13 repelling beads joined by 15 springs

Classical beads a to m move in a plane. Each of the springs ab, ac, bc, bd, be, ef, ej, fg, fh, fi, gh, jk, jl, jm, kl has the energy r²/2, and each of the 78 pairs of beads adds −ln r, r being their distance. Springs can cross. Enclose the lowest energy E₀.

Bounds are rounded outwards (lower ones down, upper ones up), the best c down, and energies in other dimensions up. Unless stated otherwise, gaps come from the printed bounds.

For any w > 0, −ln r ≥ m(w) − wr²/2 with m = (1 + ln w)/2, and equality at w = 1/r². Giving each pair a weight w leaves Σ m(w) plus a quadratic form in the positions, with the matrix Ω = L − L(w), where L is the springs' graph Laplacian and L(w) that of the weights. So Ω ⪰ 0 proves E₀ ≥ Σ m(w).

Equal weights. The degrees are 2, 4, 2, 1, 3, 4, 2, 2, 1, 4, 2, 2, 1, and det(λ − L) = λ(λ − 1)³(λ − 3)³(λ² − 5λ + 1)²(λ² − 8λ + 13). Its lowest nonzero root, 0.2087, must cover the eigenvalue 13w of L(w), so w = 0.01605 (rounded down) and E₀ ≥ −122.15.

Paths. There are 15, 18, 18, 27 pairs at graph distances D = 1, 2, 3, 4. Try w = c/D². By Cauchy–Schwarz a pair's r² is at most D times the sum of r² along a shortest path, so it loads each spring there by c/D, shared equally among such paths. The loads, divided by c, are
be ef ej: 1 + 5/2 + 12/3 + 18/4 = 12
bd fi jm: 1 + 3/2 + 2/3 + 6/4 = 4.6667
ab bc fg fh jk jl: 1 + 2/2 + 2/3 + 6/4 = 4.1667
ac gh kl: 1
Loads up to 1 keep Ω ⪰ 0, so c ≈ 0.08333. The unrounded c gives m ≈ −0.7425, −1.4356, −1.8411, −2.1287 and E₀ ≥ −127.60. Testing Ω directly allows c = 0.1431, for −106.51.

Free weights. E is convex in the Gram matrix of the beads, so its minimum in 12 dimensions is easy to find, and its unrounded distances give the best w, here rounded down.
pairs | D | r | w | m | r in 2D
ab bc fg fh jk jl | 1 | 1.749 | 0.326 | −0.0604 | 1.68–1.85
ac gh kl | 1 | 0.921 | 1.17 | 0.5785 | 0.87
bd fi jm | 1 | 1.862 | 0.288 | −0.1224 | 1.81
be ef ej | 1 | 3.945 | 0.0642 | −0.8729 | 3.97
ad cd gi hi km lm | 2 | 2.307 | 0.187 | −0.3383 | 1.97–2.54
ae ce eg eh ek el | 2 | 5.519 | 0.0328 | −1.2087 | 5.35–5.78
bf bj fj | 2 | 6.834 | 0.0214 | −1.4222 | 6.87
de ei em | 2 | 5.305 | 0.0355 | −1.1691 | 5.27
af aj bg bh bk bl cf cj fk fl gj hj | 3 | 8.216 | 0.0148 | −1.6066 | 7.59–8.65
bi bm df dj fm ij | 3 | 7.989 | 0.0156 | −1.5802 | 7.33–8.57
ag ah ak al cg ch ck cl gk gl hk hl | 4 | 9.517 | 0.011 | −1.7549 | 9.25–10.02
ai am ci cm dg dh dk dl gm hm ik il | 4 | 9.292 | 0.0115 | −1.7327 | 7.66–10.38
di dm im | 4 | 9.072 | 0.0121 | −1.7073 | 9.12
Ω has the diagonal 0.188, 2.863, 0.188, 0.201, 2.504, 2.863, 0.188, 0.188, 0.201, 2.863, 0.188, 0.188, 0.201, and exact elimination finds only the positive pivots 0.188, 0.441, 0.02, 0.005, 0.397, 1.47, 0.01, 0.004, 0.003, 0.05, 0.009, 0.002. So E₀ ≥ −94.41. Weights of 14 digits (0.03 s) give −94.28, and with the best of 150 descents in 2D,
−94.28 ≤ E₀ ≤ −93.86.

Relative to the spring energy, which the virial theorem fixes at 39, the gap is 73% with equal weights, 87% with paths, 32% with the best c and 1.1% with free weights. The relaxed optimum spans 8 dimensions (numerically), with Σx² = 151, 151, 3.35, 3.35, 3.28, 0.425, 0.425, 0.425 along its principal axes. The trial has Σx² = 158, 158. Of the gap, from unrounded values, under 0.1% is the quadratic form Ω, and the tangents lose over 99.9%, led by the rows of ai (46.2%), ad (23.6%) and bi (8.9%). The best energies found in 1D (−79.83) and in 3D (−94.24) obey the same bound.